Cutting a C₁₃H₁₃ anion with one hexagon into fragments: lower bounds in the Hubbard model

The neutral parent is C₁₃H₁₃, with the SMILES [CH2]C(=C)C=C(C=C)c1ccccc1. Its 13 carbons, numbered in that order, have one π orbital each, and the 13 bonds are 1–2–3, 4–5–6–7, 8–9–10–11–12–13, 2–4, 5–8 and 8–13. The Hamiltonian is H = −t Σ hᵢⱼ + U Σ nᵢ↑nᵢ↓, where hᵢⱼ = Σσ (c†ᵢσ cⱼσ + h.c.) hops along a bond. Here t = 1 and U = 8, so energies are in units of t.

We bound E₀, the lowest energy of this finite lattice model with 14 π electrons, using interacting pieces of at most six atoms.

Bounds are rounded outwards (lower ones down, upper ones up, after a tiny safety margin that can shift even round values). Gaps and percentages come from the printed numbers.

From above, the best determinant found, with Sᶻ = 1, gives 3.763 and a matrix-product state of bond dimension 200 gives E₀ ≤ 2.118, with a hopping energy of −9.12. For a lower bound, put xᵢ = nᵢ − 1 and qᵢ = xᵢ²/2. Since Σxᵢ = 1, the on-site terms equal 8Σqᵢ + 4, and any multiple μ(Σxᵢ − 1) can be subtracted. If H is cut into pieces, E₀ is at least the sum of their lowest eigenvalues, each taken over all electron numbers N and spins S (Anderson's bound).

Start with the bonds. Each term is shared equally among those of the 13 pieces that contain it. Here μ = 3.6, which leaves a constant of 7.6. Like pieces share a row.

piece | how many | N, S | energy ≥
−h₁₂ + 8q₁ + (8/3)q₂ − 3.6x₁ − 1.2x₂ | 2 | 2, 0 | −0.775
−h₂₄ + (8/3)q₂ + 4q₄ − 1.2x₂ − 1.8x₄ | 5 | 2, 0 | −0.953
−h₅₈ + (8/3)(q₅ + q₈) − 1.2(x₅ + x₈) | 1 | 2, 0 | −1.071
−h₆₇ + 4q₆ + 8q₇ − 1.8x₆ − 3.6x₇ | 1 | 3, 1/2 | −0.705
−h₉,₁₀ + 4(q₉ + q₁₀) − 1.8(x₉ + x₁₀) | 4 | 2, 0 | −0.829

So E₀ ≥ 7.6 − 2×0.775 − 5×0.953 − 1.071 − 0.705 − 4×0.829 = −3.807. The pieces' ground states disagree: ⟨q₆⟩ is 0.094 in {5, 6} but 0.275 in {6, 7} (the symmetry-averaged trial state has 0.067). Moving a little of a term to the piece where it contributes the higher energy raises the sum.

The next table tunes the shares, then adds a free-electron piece that spans the whole graph (its minimum is −Σ|one-electron levels|), and then lets overlapping pieces trade terms Sᵢ·Sⱼ, xᵢxⱼ and longer hops that cancel in the sum. Each entry has its own tuned μ. A piece that lies inside a larger one is dropped. A linking piece is a bond that those rings miss, with its neighbours if that makes at most six.

pieces | how many | atoms in each | equal | tuned | free piece | trades | gap/hopping energy | seconds
bonds | 13 | 2 | −3.794 | −3.687 | −2.956 | −2.956 | 56% | 2.2
stars (an atom and its neighbours) | 10 | 3–4 | 0.247 | 0.936 | 0.936 | 0.944 | 13% | 4.3
connected triples | 16 | 3 | −0.408 | 0.126 | 0.126 | 0.152 | 22% | 5.1
hexagons with linking pieces | 5 | 5–6 | 0.886 | 1.767 | 1.767 | 1.822 | 3.2% | 23
connected sets of four | 21 | 4 | −0.219 | 1.163 | 1.163 | 1.228 | 9.8% | 14
bonds with all their neighbours | 10 | 4–6 | 0.365 | 1.405 | 1.405 | 1.484 | 7.0% | 17

For the hexagons with linking pieces, the three steps remove 72%, 0% and 4% of the equal shares' gap.

Here is a whole certificate on the hexagons with linking pieces, with the shares from the column “tuned” rounded. Here μ = 2.58, which leaves a constant of 6.58. A piece's slack is its mean in the trial state less its bound.

piece | copies | N, S | energy ≥ | slack
−(h₁₂ + h₂₃ + h₂₄) − 0.3h₄₅ + 8(q₁ + q₂ + q₃) + 5.28q₄ + 0.94q₅ − 2.58(x₁ + x₂ + x₃) − 1.79x₄ − 0.35x₅ | 1 | 6, 1 | −1.127 | 0.069
0.01(q₄ + q₅) | 1 | 2, 0 or 2, 1 | −0.001 | 0.003
−0.42h₄₅ − 0.82h₅₆ − 0.46h₅₈ − h₆₇ + 1.68q₄ + 4.24q₅ + 7.51q₆ + 8q₇ + 1.45q₈ − 0.47x₄ − 1.32x₅ − 2.46x₆ − 2.58x₇ − 0.44x₈ | 1 | 6, 0 | −1.075 | 0.109
−0.28h₄₅ − 0.18h₅₆ − 0.54h₅₈ − 0.24(h₈₉ + h₈,₁₃) + 1.03q₄ + 2.81q₅ + 0.49q₆ + 2.92q₈ + 0.75(q₉ + q₁₃) − 0.32x₄ − 0.91(x₅ + x₈) − 0.12x₆ − 0.22(x₉ + x₁₃) | 1 | 7, 1/2 | −0.622 | 0.117
−0.76(h₈₉ + h₈,₁₃) − (h₉,₁₀ + h₁₀,₁₁ + h₁₁,₁₂ + h₁₂,₁₃) + 3.63q₈ + 7.25(q₉ + q₁₃) + 8(q₁₀ + q₁₁ + q₁₂) − 1.23x₈ − 2.36(x₉ + x₁₃) − 2.58(x₁₀ + x₁₁ + x₁₂) | 1 | 6, 0 | −1.998 | 0.061

So E₀ ≥ 6.58 − 1.127 − 0.001 − 1.075 − 0.622 − 1.998 = 1.757. The slacks add up to 0.359, which is this certificate's gap up to rounding, and 33% of that lies in the piece on {4, 5, 6, 8, 9, 13}. The best entry in the table of all the cuts gives 1.822 ≤ E₀ ≤ 2.118.